Exactly solvable pieces for the spin-3/2 Heisenberg model on a modulated triangular lattice, J = (1, 1, 1/3, 1/2)

Spins 3/2 sit on an infinite triangular lattice with a periodic pattern of couplings. Its 2D cell has four sites (A1, A2, B, C), and B(−1,1) is B shifted by (−1,1) cells. Each cell's twelve bonds form four symmetry classes:
class 1, J₁ = 1: A1–B, A1–B(−1,1), A2–B, A2–B(0,1) (making a connected net)
class 2, J₂ = 1: A1–A2, A1–A2(−1,0) (making chains)
class 3, J₃ = 1/3: B–C, B–C(1,0) (making chains)
class 4, J₄ = 1/2: A1–C, A1–C(0,1), A2–C(1,0), A2–C(0,1) (making a connected net)
H = Σ J Sᵢ·Sⱼ counts each bond once, with ħ = 1. Bound the ground-state energy per site, e.

Decimal bounds are rounded outwards (lower ones down, upper ones up). Gaps and percentages come from the printed numbers.

Let cₖ be the mean of ⟨S·S⟩ over class k. The classes have 1, 1/2, 1/2 and 1 bonds per site, so e = c₁ + (1/2)c₂ + (1/6)c₃ + (1/2)c₄. An operator inequality on a small piece, averaged over its symmetry copies, constrains c₁, c₂, c₃ and c₄ in any state. Minimizing e under such constraints gives a lower bound. A piece's sites are numbered as listed, and a sum of spins shares its letter with its quantum number.

Single bonds allow −15/4 ≤ c₁, c₂, c₃, c₄ ≤ 9/4, so e ≥ −65/8, with the optimum c = (−15/4, −15/4, −15/4, −15/4).

Stars.
(a) On the four-arm star {B, A1, A2, A2(0,−1), A1(1,−1)}, K = S₂+S₃+S₄+S₅ and T = S₁+K give S₁·K = (1/2)T(T+1) − (1/2)K(K+1) − 15/8, with minimum −21/2 at (K, T) = (6, 9/2) (next −9 at (5, 7/2), then −15/2 at (4, 5/2)). Its four bonds of class 1 give 4c₁ ≥ −21/2, which the last optimum's −15 violates.
(b) On the six-arm star {A1, A2, B, C, A2(−1,0), C(0,1), B(−1,1)}, K = S₂+…+S₇ and T = S₁+K give S₁·K = (1/2)T(T+1) − (1/2)K(K+1) − 15/8, with minimum −15 at (K, T) = (9, 15/2) (next −27/2 at (8, 13/2), then −12 at (7, 11/2)). Its bonds 1–3, 1–7 (class 1), 1–2, 1–5 (class 2) and 1–4, 1–6 (class 4) give 2c₁ + 2c₂ + 2c₄ ≥ −15, which the last optimum's −45/2 violates.
(c) The six-arm star {B, A1, A2, C, A2(0,−1), C(1,0), A1(1,−1)} has the levels of (b). Its bonds 1–2, 1–3, 1–5, 1–7 (class 1) and 1–4, 1–6 (class 3) give 4c₁ + 2c₃ ≥ −15, which the last optimum's −45/2 violates.
By (a), (b) and (c), e = (1/24)(4c₁) + (1/4)(2c₁ + 2c₂ + 2c₄) + (1/12)(4c₁ + 2c₃) ≥ −7/16 − 15/4 − 5/4 = −87/16, now at c = (−21/8, −21/8, −9/4, −9/4).

Simplices.
(d) On the triangle {A1, C, A2(−1,0)}, T = S₁+S₂+S₃ gives S₁·S₂ + S₁·S₃ + S₂·S₃ = (1/2)T(T+1) − 45/8, with minimum −21/4 at T = 1/2 (next −15/4 at 3/2, then −5/4 at 5/2). Its bonds 1–3 (class 2) and 1–2, 2–3 (class 4) give c₂ + 2c₄ ≥ −21/4, which the last optimum's −57/8 violates.
(e) The triangle {A1, B, C} has the levels of (d). Its bonds 1–2 (class 1), 2–3 (class 3) and 1–3 (class 4) give c₁ + c₃ + c₄ ≥ −21/4, which the last optimum's −57/8 violates.
(f) The triangle {A1, A2, B} has the levels of (d). Its bonds 1–3, 2–3 (class 1) and 1–2 (class 2) give 2c₁ + c₂ ≥ −21/4, which the last optimum's −63/8 violates.
By (a), (d), (e) and (f), e = (1/24)(4c₁) + (1/6)(c₂ + 2c₄) + (1/6)(c₁ + c₃ + c₄) + (1/3)(2c₁ + c₂) ≥ −7/16 − 7/8 − 7/8 − 7/4 = −63/16, now at c = (−21/8, 0, 0, −21/8).

Complete multipartite pieces gain nothing, as c = (−21/8, 0, 0, −21/8) still satisfies both inequalities kept for these pieces: 2c₁ + 2c₄ ≥ −12, from equal weights on the square {A1, A2, B, C(0,1)} (opposite corners first); and c₁ + c₂ + c₃ + c₄ ≥ −12, from equal weights on the square {A1, B, A2, C} (opposite corners first).

Pieces with weighted inner bonds.
(g) On the bow tie {A1, A2, C(0,1), C, A2(−1,0)}, K = S₂+S₃, L = S₄+S₅, M = K+L and T = S₁+M give 4S₁·M + 3S₄·S₅ + 3S₂·S₃ = 2T(T+1) − 2M(M+1) + (3/2)L(L+1) + (3/2)K(K+1) − 30, with minimum −69/2 at (K, L, M, T) = (1, 1, 2, 1/2), (1, 2, 3, 3/2) and (2, 2, 4, 5/2) (next −63/2), up to swapping like groups of sites. Its bonds 1–2, 1–5 (class 2) and 1–3, 1–4, 2–3, 4–5 (class 4), counted with their weights, give 8c₂ + 14c₄ ≥ −69/2, which the last optimum's −147/4 violates.
(h) The bow tie {B, A1, A2, A2(0,−1), A1(1,−1)} has the levels of (g). Its bonds 1–2, 1–3, 1–4, 1–5 (class 1) and 2–3, 4–5 (class 2), counted with their weights, give 16c₁ + 6c₂ ≥ −69/2, which the last optimum's −42 violates.
(i) The bow tie {C, A1, A2(−1,0), A1(0,−1), A2(0,−1)} has the levels of (g). Its bonds 2–3, 4–5 (class 2) and 1–2, 1–3, 1–4, 1–5 (class 4), counted with their weights, give 6c₂ + 16c₄ ≥ −69/2, which the last optimum's −42 violates.
(j) On the three-triangle windmill {B, A1, C, A2, C(1,0), A2(0,−1), A1(1,−1)}, K = S₂+S₃, L = S₄+S₅, M = S₆+S₇, N = K+L+M and T = S₁+N give 4S₁·N + 3S₆·S₇ + 3S₄·S₅ + 3S₂·S₃ = 2T(T+1) − 2N(N+1) + (3/2)M(M+1) + (3/2)L(L+1) + (3/2)K(K+1) − 165/4, with minimum −195/4 at (K, L, M, N, T) = (1, 1, 1, 3, 3/2), (1, 1, 2, 4, 5/2), (1, 2, 2, 5, 7/2) and (2, 2, 2, 6, 9/2) (next −183/4), up to swapping like groups of sites. Its bonds 1–2, 1–4, 1–6, 1–7 (class 1), 6–7 (class 2), 1–3, 1–5 (class 3) and 2–3, 4–5 (class 4), counted with their weights, give 16c₁ + 3c₂ + 8c₃ + 6c₄ ≥ −195/4, which the last optimum's −231/4 violates.
By (g), (h), (i) and (j), e = (3/176)(8c₂ + 14c₄) + (1/24)(16c₁ + 6c₂) + (3/352)(6c₂ + 16c₄) + (1/48)(16c₁ + 3c₂ + 8c₃ + 6c₄) ≥ −207/352 − 23/16 − 207/704 − 65/64 = −587/176, now at c = (−69/44, −69/44, −105/88, −69/44).

Trial states give upper bounds.
Point the spins in a plane, with A1 at 0°, A2 at 110°, B at 235°, C at 125°, and turn them by 220° and 110° per cell along the two axes. Then c₁ = (9/4)cos 125°, c₂ = (9/4)cos 110°, c₃ = (9/4)cos 110° and c₄ = (9/4)cos 125°, so e ≤ −2.4488.
Put B and C down and A1 and A2 up in every cell. Then 4 of 4, 0 of 2, 0 of 2 and 4 of 4 bonds are antiparallel, so c = (−9/4, 9/4, 9/4, −9/4) and e ≤ −15/8 = −1.875.
On each antiparallel bond, with i up and j down, now apply exp(−2iθ SˣᵢSʸⱼ), and write s = sin θ, u = cos θ. These gates commute, and a partner of spin S shortens a site's mean spin by u^(2S). Summing 2S over a site's partners gives m = 12. With g = uᵐ⁻¹, a gated bond's ⟨S·S⟩ is multiplied by gᵢgⱼ + s(gᵢ + gⱼ), and any other's by u^(2S) for each partner that its ends don't share:
  c₁ = −(9/4)u²² − (9/2)su¹¹
  c₂ = (9/4)u¹²
  c₃ = (9/4)u¹²
  c₄ = −(9/4)u²² − (9/2)su¹¹
At s = 0.11, c ≈ (−2.4309, 2.0915, 2.0915, −2.4309) and e ≤ −2.2520.

Each row keeps the pieces above it, except in the last column. Gaps run from the exact fractions above to the −2.4488 of the coplanar state, relative to its magnitude.
pieces added | inequalities kept for these pieces (the strongest for each left side) | e ≥ | gap | e ≥ from these and single bonds
single bonds | 8 | −8.1250 | 232% | −8.1250
stars | 25 | −5.4375 | 122% | −5.4375
simplices | 3 | −3.9375 | 61% | −4.1250
complete multipartite pieces | 2 | −3.9375 | 61% | −7.1250
pieces with weighted inner bonds | 483 | −3.3353 | 36% | −3.3353
The last column also rests on:
  for simplices, e = (1/6)c₁ + (1/6)(c₂ + 2c₄) + (1/6)(c₁ + c₃ + c₄) + (1/3)(2c₁ + c₂) ≥ −5/8 − 7/8 − 7/8 − 7/4 = −33/8
  for complete multipartite pieces, e = (1/2)c₁ + (1/3)c₂ + (1/6)(2c₁ + 2c₄) + (1/6)(c₁ + c₂ + c₃ + c₄) ≥ −15/8 − 5/4 − 2 − 2 = −57/8
Of the inequalities kept in all rows together, 501 aren't printed above, as no bound in the table needs them.

So −3.3353 ≤ e ≤ −2.4488. The coplanar state, with c ≈ (−1.29055, −0.76955, −0.76955, −1.29055), leaves slack 10.2759 in (g), 9.2339 in (h), 9.2339 in (i) and 11.8929 in (j). Multiplied by 3/176, 1/24, 3/352 and 1/48, that is 20%, 43%, 9% and 28% of the gap of 0.8865. With e ≤ −2.4488, single bonds and the lettered inequalities force −2.625 ≤ c₁ ≤ 0.212; −3.000 ≤ c₄ ≤ 1.603.